A sum of squares for free fermions on an infinite chain with second-neighbour bonds

The c are fermion operators, and n = c†c. The number of particles is free. H is the sum of h over all shifts of the site numbers. Enclose the ground-state energy per site, e₀, for
  h = −n₁ + (2c†₁c₂ − c†₁c₃ + h.c.)

Bounds are rounded outwards (lower ones down, upper ones up). Percentages come from the rounded numbers as printed.

The aim is to write the energy as a constant plus squares A†A, whose means cannot be negative. H is unchanged by complex conjugation and shifts. Average the ground state over the group that these generate, and write ≃ between operators that then have equal means. Then h ≃ −n₁ + 4c†₁c₂ − 2c†₁c₃. Take
  A₁ = 4c₁ − 7c₃ − 7c₄ − c₅
    A₁†A₁ = 16n₁ + 49n₃ + 49n₄ + n₅ − (28c†₁c₃ + 28c†₁c₄ + 4c†₁c₅ − 49c†₃c₄ − 7c†₃c₅ − 7c†₄c₅ + h.c.) ≃ 115n₁ + 112c†₁c₂ − 42c†₁c₃ − 56c†₁c₄ − 8c†₁c₅
  A₂ = c†₁ + 6c†₂ − 9c†₃ + 9c†₄ − 6c†₅
    A₂†A₂ = 235 − n₁ − 36n₂ − 81n₃ − 81n₄ − 36n₅ − (6c†₁c₂ − 9c†₁c₃ + 9c†₁c₄ − 6c†₁c₅ − 54c†₂c₃ + 54c†₂c₄ − 36c†₂c₅ − 81c†₃c₄ + 54c†₃c₅ − 54c†₄c₅ + h.c.) ≃ 235 − 235n₁ + 366c†₁c₂ − 198c†₁c₃ + 54c†₁c₄ + 12c†₁c₅
Let W = A₁†A₁ + A₂†A₂, and compare it with the energy term by term:
operator | coefficient in W | in 120h
c†₁c₂ | 112 + 366 = 478 | 480
c†₁c₃ | −42 − 198 = −240 | −240
n₁ | 115 − 235 = −120 | −120
c†₁c₄ | −56 + 54 = −2 | 0
c†₁c₅ | −8 + 12 = 4 | 0
1 | 235 | 0
So 120h ≃ W − 235 + 2c†₁c₂ + 2c†₁c₄ − 4c†₁c₅. As ⟨W⟩ ≥ 0 and products of n's have means in [0, 1] and the other terms in [−½, ½], e₀ ≥ (−235 − 1 − 1 − 2)/120 = −239/120 ≥ −1.9917.

For an upper bound, take the state (unnormalized; a ket lists its sites' occupations, and its own creation operators stand in the order of those sites), repeated every four sites:
  3|1100⟩ − 5|1010⟩ + 6|1001⟩ + 3|0110⟩ − 5|0101⟩ + 3|0011⟩ on sites 2, 3, 4 and 5, with ⟨n₅⟩ = ⟨n₂⟩ = 70/113, ⟨c†₂c₃⟩ = ⟨c†₄c₅⟩ = −45/113, ⟨c†₂c₄⟩ = ⟨c†₃c₅⟩ = 9/113, ⟨c†₃c₄⟩ = −30/113, ⟨n₃⟩ = ⟨n₄⟩ = 43/113
The blocks are created one after another. Between two of them, hopping has mean 0, and densities are independent. For four cells, this gives 8·(−45/113) − 4·(9/113) + 4·(−30/113) = −516/113 from the hopping and −2·(70/113) − 2·(43/113) = −2 from the site terms. So per cell ⟨h⟩ = −371/226 ≤ −1.6415.

Hence −1.9917 ≤ e₀ ≤ −1.6415, a gap of 31% of the energy that the trial state gains by hopping (1.142 per cell). A ring of 12 sites gives −1.827 (uncertified).